Four particles on a line with contact forces, of masses 2, 1, 2 and ∞

In the 1D continuum (ħ = 1), four particles with masses 2, 1, 2 and ∞ have
H = p₁²/4 + p₂²/2 + p₃²/4 − δ(x₁₂) − 4δ(x₁₃) − 3δ(x₁₄) − 3δ(x₂₄) − 4δ(x₃₄).
E is the bottom of the spectrum, with particle 4 fixed, with no exchange symmetry imposed. Here xᵢⱼ = xᵢ − xⱼ.

Final and intermediate bounds are rounded outwards (lower ones down, upper ones up). Percentage gaps come from the printed bounds.

1. Pairs. If the momentum k is conjugate to a separation x, the lowest level of ak² − gδ(x) is −g²/(4a). A sum of such terms is at least the sum of their minima, and repulsions can be dropped. If each particle splits its kinetic energy equally among its attractive pairs, they get a = 1/3, 5/24, 1/12, 1/4, 1/8, and E ≥ −(1/(1/3) + 16/(5/24) + 9/(1/12) + 9/(1/4) + 16/(1/8))/4 = −87.95.

2. Local energy. The kinks of ψ = exp(−(1/3)(2|x₁₂| + 12|x₁₃| + 18|x₁₄| + 9|x₂₄| + 24|x₃₄|)) cancel every δ. With the particles in a given order, ψ decays along each gap at a rate that sums the coefficients across it. Let Q = Σ (change of rate at a particle)²/(its mass). With rates in units of 1/3, Hψ/ψ = −(1/18)Q. Up to symmetry the orders are
1234: rates 32, 39, 51; Q = 32²/2 + 7² + 12²/2 = 633
1243: rates 32, 39, 36; Q = 32²/2 + 7² + 36²/2 = 1209
1324: rates 32, 44, 51; Q = 32²/2 + 12²/2 + 7² = 633
1342: rates 32, 44, 11; Q = 32²/2 + 12²/2 + 11² = 705
1423: rates 32, 47, 36; Q = 32²/2 + 11² + 36²/2 = 1281
1432: rates 32, 47, 11; Q = 32²/2 + 36²/2 + 11² = 1281
2134: rates 11, 39, 51; Q = 11² + 28²/2 + 12²/2 = 585
2143: rates 11, 39, 36; Q = 11² + 28²/2 + 36²/2 = 1161
2314: rates 11, 47, 51; Q = 11² + 36²/2 + 4²/2 = 777
2413: rates 11, 44, 36; Q = 11² + 8²/2 + 36²/2 = 801
3124: rates 36, 44, 51; Q = 36²/2 + 8²/2 + 7² = 729
3214: rates 36, 47, 51; Q = 36²/2 + 11² + 4²/2 = 777
By Barta's inequality a worst order, 1423, gives E ≥ −(1/18)·1281 = −427/6 ≥ −71.17.

3. The same ψ as a trial state. An order's weight is its relative multiplicity (1 unless marked) over the product of its rates:
Σ weights = 1/63648 + 1/44928 + 1/71808 + 1/15488 + 1/54144 + 1/16544 + 1/21879 + 1/15444 + 1/26367 + 1/17424 + 1/80784 + 1/86292 ≤ 0.00042512,
Σ weights·Q = 633/63648 + 1209/44928 + 633/71808 + 705/15488 + 1281/54144 + 1281/16544 + 585/21879 + 1161/15444 + 777/26367 + 801/17424 + 729/80784 + 777/86292 ≥ 0.38765,
so E ≤ −(1/18)·0.38765/0.00042512 ≤ −50.65.

Result: −71.17 ≤ E ≤ −50.65. Relative to the trial state's total binding, 50.65, the gaps are 73.6% (equal shares) and 40.5% (local energy). Orders equivalent to 1423 hold 4.3% of ψ², and those equivalent to 2143, with the largest weight, hold 15.2%.

The same argument bounds each pair of fragments. Their largest Q add up to one of these values, each shown for one split:
234 and 1: 9² + 24²/2 = 369
134 and 2: 30²/2 + 36²/2 = 1098
124 and 3: 20²/2 + 11² = 321
123 and 4: 14²/2 + 2² + 12²/2 = 174
34 and 12: 24²/2 + 2²/2 + 2² = 294
24 and 13: 9² + 12²/2 + 12²/2 = 225
23 and 14: 18²/2 = 162
So the break-up threshold is at least −(1/18)·1098 = −61, which is too low for −50.65 to prove binding.

Second case. Four particles with masses 2, 2, 1 and ∞ have
H = p₁²/4 + p₂²/4 + p₃²/2 − 6δ(x₁₃) − 4δ(x₁₄) − δ(x₂₃) − δ(x₂₄) − δ(x₃₄).

1. Pairs. If each particle splits its kinetic energy equally among its attractive pairs, they get a = 7/24, 1/8, 7/24, 1/8, 1/6, and E ≥ −(36/(7/24) + 16/(1/8) + 1/(7/24) + 1/(1/8) + 1/(1/6))/4 = −941/14 ≥ −67.22.

2. Local energy. The kinks of ψ = exp(−(1/3)(12|x₁₃| + 24|x₁₄| + 2|x₂₃| + 6|x₂₄| + 3|x₃₄|)) cancel every δ. With rates in units of 1/3, Hψ/ψ = −(1/18)Q. Up to symmetry the orders are
1234: rates 36, 44, 33; Q = 36²/2 + 8²/2 + 11² = 801
1243: rates 36, 44, 17; Q = 36²/2 + 8²/2 + 17² = 969
1324: rates 36, 29, 33; Q = 36²/2 + 7² + 4²/2 = 705
1342: rates 36, 29, 8; Q = 36²/2 + 7² + 8²/2 = 729
1423: rates 36, 21, 17; Q = 36²/2 + 4²/2 + 17² = 945
1432: rates 36, 21, 8; Q = 36²/2 + 13² + 8²/2 = 849
2134: rates 8, 44, 33; Q = 8²/2 + 36²/2 + 11² = 801
2143: rates 8, 44, 17; Q = 8²/2 + 36²/2 + 17² = 969
2314: rates 8, 21, 33; Q = 8²/2 + 13² + 12²/2 = 273
2413: rates 8, 29, 17; Q = 8²/2 + 12²/2 + 17² = 393
3124: rates 17, 29, 33; Q = 17² + 12²/2 + 4²/2 = 369
3214: rates 17, 21, 33; Q = 17² + 4²/2 + 12²/2 = 369
By Barta's inequality a worst order, 1243, gives E ≥ −(1/18)·969 = −323/6 ≥ −53.84.

3. The same ψ as a trial state.
Σ weights = 1/52272 + 1/26928 + 1/34452 + 1/8352 + 1/12852 + 1/6048 + 1/11616 + 1/5984 + 1/5544 + 1/3944 + 1/16269 + 1/11781 ≤ 0.0012817,
Σ weights·Q = 801/52272 + 969/26928 + 705/34452 + 729/8352 + 945/12852 + 849/6048 + 801/11616 + 969/5984 + 273/5544 + 393/3944 + 369/16269 + 369/11781 ≥ 0.80674,
so E ≤ −(1/18)·0.80674/0.0012817 ≤ −34.96.

Result: −53.84 ≤ E ≤ −34.96. Relative to the trial state's total binding, 34.96, the gaps are 92.3% (equal shares) and 54.0% (local energy). Orders equivalent to 1243 hold 2.9% of ψ², and those equivalent to 2413, with the largest weight, hold 19.8%.

The same argument bounds each pair of fragments. Their largest Q add up to one of these values, each shown for one split:
234 and 1: 8²/2 + 5² = 57
134 and 2: 36²/2 + 15² = 873
124 and 3: 24²/2 + 6²/2 = 306
123 and 4: 12²/2 + 2²/2 + 14² = 270
34 and 12: 3² = 9
24 and 13: 6²/2 + 12²/2 + 12² = 234
23 and 14: 2²/2 + 2² + 24²/2 = 294
So the break-up threshold is at least −(1/18)·873 = −48.5, which is too low for −34.96 to prove binding.

Third case. Four particles with masses 2, 2, 1 and ∞ have
H = p₁²/4 + p₂²/4 + p₃²/2 − 3δ(x₁₂) − δ(x₁₃) − δ(x₁₄) − δ(x₂₃) − 2δ(x₂₄) − 2δ(x₃₄).

1. Pairs. If each particle splits its kinetic energy equally among its pairs, they get a = 1/6, 1/4, 1/12, 1/4, 1/12, 1/6, and E ≥ −(9/(1/6) + 2/(1/4) + 1/(1/12) + 4/(1/12) + 4/(1/6))/4 = −36.5.

2. Local energy. The kinks of ψ = exp(−(1/3)(9|x₁₂| + 2|x₁₃| + 6|x₁₄| + 2|x₂₃| + 12|x₂₄| + 6|x₃₄|)) cancel every δ. With rates in units of 1/3, Hψ/ψ = −(1/18)Q. Up to symmetry the orders are
1234: rates 17, 22, 24; Q = 17²/2 + 5²/2 + 2² = 161
1243: rates 17, 22, 10; Q = 17²/2 + 5²/2 + 10² = 257
1324: rates 17, 23, 24; Q = 17²/2 + 6² + 1²/2 = 181
1342: rates 17, 23, 23; Q = 17²/2 + 6² + 23²/2 = 445
1423: rates 17, 29, 10; Q = 17²/2 + 19²/2 + 10² = 425
1432: rates 17, 29, 23; Q = 17²/2 + 6² + 23²/2 = 445
2134: rates 23, 22, 24; Q = 23²/2 + 1²/2 + 2² = 269
2143: rates 23, 22, 10; Q = 23²/2 + 1²/2 + 10² = 365
2314: rates 23, 29, 24; Q = 23²/2 + 6² + 5²/2 = 313
2413: rates 23, 23, 10; Q = 23²/2 + 13²/2 + 10² = 449
3124: rates 10, 23, 24; Q = 10² + 13²/2 + 1²/2 = 185
3214: rates 10, 29, 24; Q = 10² + 19²/2 + 5²/2 = 293
By Barta's inequality the worst order, 2413, gives E ≥ −(1/18)·449 = −449/18 ≥ −24.95.

3. The same ψ as a trial state.
Σ weights = 1/8976 + 1/3740 + 1/9384 + 1/8993 + 1/4930 + 1/11339 + 1/12144 + 1/5060 + 1/16008 + 1/5290 + 1/5520 + 1/6960 ≤ 0.0017439,
Σ weights·Q = 161/8976 + 257/3740 + 181/9384 + 445/8993 + 425/4930 + 445/11339 + 269/12144 + 365/5060 + 313/16008 + 449/5290 + 185/5520 + 293/6960 ≥ 0.55520,
so E ≤ −(1/18)·0.55520/0.0017439 ≤ −17.68.

Result: −24.95 ≤ E ≤ −17.68. Relative to the trial state's total binding, 17.68, the gaps are 106% (equal shares) and 41.1% (local energy). Orders equivalent to 2413 hold 10.8% of ψ², and those equivalent to 1243, with the largest weight, hold 15.3%.

The same argument bounds each pair of fragments. Their largest Q add up to one of these values, each shown for one split:
234 and 1: 14²/2 + 8² = 162
134 and 2: 8²/2 + 8² = 96
124 and 3: 15²/2 + 21²/2 = 333
123 and 4: 11²/2 + 11²/2 = 121
34 and 12: 6² + 9²/2 + 9²/2 = 117
24 and 13: 12²/2 + 2²/2 + 2² = 78
23 and 14: 2²/2 + 2² + 6²/2 = 24
So the break-up threshold is at least −(1/18)·333 = −18.5, which is too low for −17.68 to prove binding.